Charge transfer with three strictly correlated electrons on 10 sites of a square lattice

A finite lattice model has three electrons, at most one per site. The sites are A (2,0), B (0,1), C (1,1), D (2,1), E (2,2), F (5,0), G (6,0), H (4,1), J (5,1), K (6,1):

      A     F G
  B C D   H J K
      E

The gate-screened pair energy 100(1/r − 1/√(r² + 36)) is rounded to w = 84, 54, 34, 29, 18, 17, 13, 11, 11, 9, 7, 7, 5, 5 at squared distances r² = 1, 2, 4, 5, 9, 10, 13, 16, 17, 20, 25, 26, 36, 37. For 0 ≤ x ≤ 0.5 the mean occupations are ρ = A 0.4, B x, C 0.3, D 0.5 − x, E 0.3, F 0.3, G 0.2, H 0.6 − x, J 0.3, K 0.1 + x. A plan is a mixture of configurations (lists of occupied sites) with these means, and V(x) is the least mean repulsion of any plan.

The pair energies are
   B  C  D  E  F  G  H  J  K
A 29 54 84 34 18 11 29 17 11
B    84 34 29  7  5 11  7  5
C       84 54 11  7 18 11  7
D          84 17 11 34 18 11
E             13  9 29 17 11
F                84 54 84 54
G                   29 54 84
H                      84 34
J                         84

Lower bounds. For a potential u on the sites, let c be the least of repulsion minus summed u over the 120 configurations. Averaging over a plan gives V(x) ≥ c + Σ u_i ρ_i(x), a line of slope u_B + u_K − u_D − u_H. Each u below is optimal at the stated x, and a configuration that attains c is in brackets.
1. At x = 0, u = (49, 4, 58, 80, 44, 31, 0, 53, 34, 5) has c = 101 − 160 = −59 (ACH) and Σuρ = 142 − 124x, so V ≥ 83 − 124x.
2. At x = 0.5, u = (11, 0, 6, 16, 11, 32, 24, 15, 36, 28) has c = 53 − 47 = 6 (ABJ) and Σuρ = 54.5 − 3x, so V ≥ 60.5 − 3x.
3. Lines 1 and 2 cross at x ≈ 0.19, where u = (43, 0, 29, 49, 15, 50, 21, 47, 53, 26) has c = 53 − 96 = −43 (ABJ) and Σuρ = 120.8 − 70x, so V ≥ 77.8 − 70x.
4. Lines 1 and 3 cross at x ≈ 0.10, where u = (47, 4, 58, 78, 44, 29, 0, 51, 32, 5) has c = 101 − 156 = −55 (ACH) and Σuρ = 137.8 − 120x, so V ≥ 82.8 − 120x.
5. Lines 2 and 3 cross at x ≈ 0.26, where u = (16, 0, 9, 22, 15, 35, 21, 25, 38, 26) has c = 53 − 54 = −1 (ABJ) and Σuρ = 68.3 − 21x, so V ≥ 67.3 − 21x.
6. Lines 3 and 5 cross at x ≈ 0.21, where u = (23, 0, 9, 29, 15, 35, 21, 32, 38, 26) has c = 53 − 61 = −8 (ABJ) and Σuρ = 78.8 − 35x, so V ≥ 70.8 − 35x.
7. Lines 2 and 5 cross at x ≈ 0.38, where u = (15, 0, 9, 19, 15, 37, 24, 24, 41, 29) has c = 53 − 56 = −3 (ABJ) and Σuρ = 68.2 − 14x, so V ≥ 65.2 − 14x.
8. Lines 2 and 7 cross at x ≈ 0.43, where u = (13, 0, 9, 19, 13, 33, 23, 19, 37, 27) has c = 53 − 50 = 3 (ABJ) and Σuρ = 61 − 11x, so V ≥ 64 − 11x.
9. Lines 2 and 8 cross at x ≈ 0.44, where u = (12, 0, 8, 18, 12, 32, 23, 17, 36, 27) has c = 53 − 48 = 5 (ABJ) and Σuρ = 57.7 − 8x, so V ≥ 62.7 − 8x.

Upper bounds. At both ends, and wherever the highest line changes, a plan attains it:
x = 0: 0.2 AEJ + 0.2 DGH + 0.1 ACH + 0.1 AEF + 0.1 CDJ + 0.1 CFH + 0.1 DFH + 0.1 DHK costs 0.2·68 + 0.2·74 + 0.1·101 + 0.1·65 + 0.1·113 + 0.1·83 + 0.1·105 + 0.1·79 = 83.
Lines 1 and 4, x = 0.2/4 = 0.05: 0.2 DGH + 0.15 AEF + 0.15 AEJ + 0.15 CFH + 0.15 DHK + 0.05 ACH + 0.05 ACJ + 0.05 BDJ + 0.05 CDJ costs 0.2·74 + 0.15·65 + 0.15·68 + 0.15·83 + 0.15·79 + 0.05·101 + 0.05·82 + 0.05·59 + 0.05·113 = 76.8.
Lines 4 and 3, x = 5/50 = 0.1: 0.2 AEF + 0.2 DGH + 0.1 ACJ + 0.1 AEJ + 0.1 BDJ + 0.1 CFH + 0.1 CHK + 0.1 DHK costs 0.2·65 + 0.2·74 + 0.1·82 + 0.1·68 + 0.1·59 + 0.1·83 + 0.1·59 + 0.1·79 = 70.8.
Lines 3 and 6, x = 7/35 = 0.2: 0.2 AEF + 0.2 CHK + 0.1 ABJ + 0.1 AEJ + 0.1 BDJ + 0.1 CGH + 0.1 DFK + 0.1 DGH costs 0.2·65 + 0.2·59 + 0.1·53 + 0.1·68 + 0.1·59 + 0.1·54 + 0.1·82 + 0.1·74 = 63.8.
Lines 6 and 5, x = 3.5/14 = 0.25: 0.15 AEF + 0.15 CGH + 0.15 CHK + 0.15 DFK + 0.1 ABJ + 0.1 AEJ + 0.1 BDJ + 0.05 AEK + 0.05 BGH costs 0.15·65 + 0.15·54 + 0.15·59 + 0.15·82 + 0.1·53 + 0.1·68 + 0.1·59 + 0.05·56 + 0.05·45 = 62.05.
Lines 5 and 7, x = 2.1/7 = 0.3: 0.2 ABJ + 0.2 CGH + 0.2 DFK + 0.1 AEJ + 0.1 AEK + 0.1 BEF + 0.1 CHK costs 0.2·53 + 0.2·54 + 0.2·82 + 0.1·68 + 0.1·56 + 0.1·49 + 0.1·59 = 61.
Lines 7 and 8, x = 1.2/3 = 0.4: 0.2 ABJ + 0.2 AEK + 0.2 CFK + 0.1 BEJ + 0.1 BGH + 0.1 CGH + 0.1 DFK costs 0.2·53 + 0.2·56 + 0.2·72 + 0.1·53 + 0.1·45 + 0.1·54 + 0.1·82 = 59.6.
Lines 8 and 9, x = 1.3/3 = 13/30: 4/15 CFK + 7/30 AEK + 1/6 ABJ + 1/6 BGH + 1/15 BEJ + 1/30 BDJ + 1/30 CGJ + 1/30 DFK costs (4/15)·72 + (7/30)·56 + (1/6)·53 + (1/6)·45 + (1/15)·53 + (1/30)·59 + (1/30)·72 + (1/30)·82 = 1777/30.
Lines 9 and 2, x = 2.2/5 = 0.44: 0.26 CFK + 0.22 AEK + 0.18 ABJ + 0.16 BGH + 0.08 BEJ + 0.04 CGJ + 0.04 DFK + 0.02 BDK costs 0.26·72 + 0.22·56 + 0.18·53 + 0.16·45 + 0.08·53 + 0.04·72 + 0.04·82 + 0.02·50 = 59.18.
x = 0.5: 0.3 CFK + 0.2 AEK + 0.1 ABJ + 0.1 ABK + 0.1 BEJ + 0.1 BGH + 0.1 BGJ costs 0.3·72 + 0.2·56 + 0.1·53 + 0.1·45 + 0.1·53 + 0.1·45 + 0.1·66 = 59.
Mixing neighbouring plans attains it in between, so V is exact throughout. Its greatest sag below its end-to-end chord is 9.6, and relative to that the largest gap was 50% with 2 lines, 22% with 3 or 4, 5.7% with 5 or 6, 0.85% with 7 and 0.13% with 8.

At a kink two potentials are optimal, so their difference stops a combination of counts n from fluctuating:
x | slope | in every optimal plan
0.05 | −124 → −120 | n(BCEGK) = 1
0.1 | −120 → −70 | 2n(CDE) + n(ABH) = 3
0.2 | −70 → −35 | 4n(ACD) + 3n(FHJ) = 7
0.25 | −35 → −21 | n(ADH) = 1
0.3 | −21 → −14 | 3n(GJK) + 2n(F) − n(AH) − 3n(D) = 2, and also n(AFH) = 1
0.4 | −14 → −11 | 2n(BCD) + n(G) − 2n(FJ) − 3n(H) = 0
13/30 | −11 → −8 | n(BGK) − n(H) = 1
0.44 | −8 → −3 | 3n(GK) + 2n(BFJ) + n(AE) = 5
For any bias b between −120 and −70, V(x) − bx is least at x = 0.1.